The saturation field of the spin-½ Heisenberg polyacene strip

Each cell n ∈ ℤ has spins aₙ, bₙ, cₙ and dₙ of length ½ (ħ = 1), and

H = H₀ − h Sᶻ_total, with H₀ = Σₙ [−aₙ·cₙ − bₙ·dₙ − cₙ·aₙ₊₁ − dₙ·bₙ₊₁ + 0.75 aₙ·bₙ].

Bracket h_sat, the least h at which the polarized state is a ground state.

Bounds are rounded outwards (lower ones down, upper ones up), sometimes with a tiny safety margin, but values after ≈ are rounded to the nearest.

The polarized state has ⟨H₀⟩ = −4 × 1/4 + 0.75 × 1/4 = −0.8125 per cell. A magnon (one spin lowered by a step) of momentum k costs an eigenvalue of h + T, where the Hermitian matrix T has

T_aa = 0.625, T_bb = 0.625, T_cc = 1, T_dd = 1, T_ab = 0.375, T_ac = −0.5 (1 + e^(−ik)), T_ad = 0, T_bc = 0, T_bd = −0.5 (1 + e^(−ik)), T_cd = 0.

With u = cos k, det(h + T) = (h² + 2h − 0.5u + 0.5)(h² + 1.25h − 0.5u − 0.25). This is h(h + 2)(h² + 1.25h − 0.75) at k = 0 and (h + 1)³(h + 0.25) at k = π. Over all k, the largest root in h occurs at k = 0. Below it a magnon lowers the energy, so h_sat ≥ h₁ = (−5 + √73)/8 ≈ 0.44300.

For each spin let ν = ½ − Sᶻ and β = S⁺. Then, summing the quadratic form over sites, H = const + β†(h + T)β + V, with

V = Σₙ [−ν(aₙ)ν(cₙ) − ν(bₙ)ν(dₙ) − ν(cₙ)ν(aₙ₊₁) − ν(dₙ)ν(bₙ₊₁) + 0.75 ν(aₙ)ν(bₙ)].

Magnons attract through ν(aₙ)ν(cₙ), ν(bₙ)ν(dₙ), ν(cₙ)ν(aₙ₊₁) and ν(dₙ)ν(bₙ₊₁), so h₁ might not suffice.

From above, H is the sum of the translates of

K = −a₁·c₁ − b₁·d₁ − c₁·a₂ − d₁·b₂ + (3/8) (a₁·b₁ + a₂·b₂) − h[(1/2) (aᶻ₁ + aᶻ₂ + bᶻ₁ + bᶻ₂) + cᶻ₁ + dᶻ₁],

whose polarized state lies below all its states with 1, 2, 3 and 4 magnons beyond h ≈ 0.44300, 0.374, 0.279 and 0.171 respectively (no larger number needs more than the highest of these), so h_sat ≤ 0.44301.

So 0.44300 ≤ h_sat ≤ 0.44301, which is within 0.00001 of h₁.

With coupling g on aₙ·bₙ, the cluster d₁…c₃ confirms each h₁ as h_sat to 0.00001:

g | h₁ | reached at
0.375 | (−13 + √265)/16 ≈ 0.2049 | k = 0
1.125 | (−7 + √337)/16 ≈ 0.7098 | k = 0
1.5 | 1 | k = 0
2.25 | (1 + √145)/8 ≈ 1.6302 | k = 0
3 | (1 + √13)/2 ≈ 2.3028 | k = 0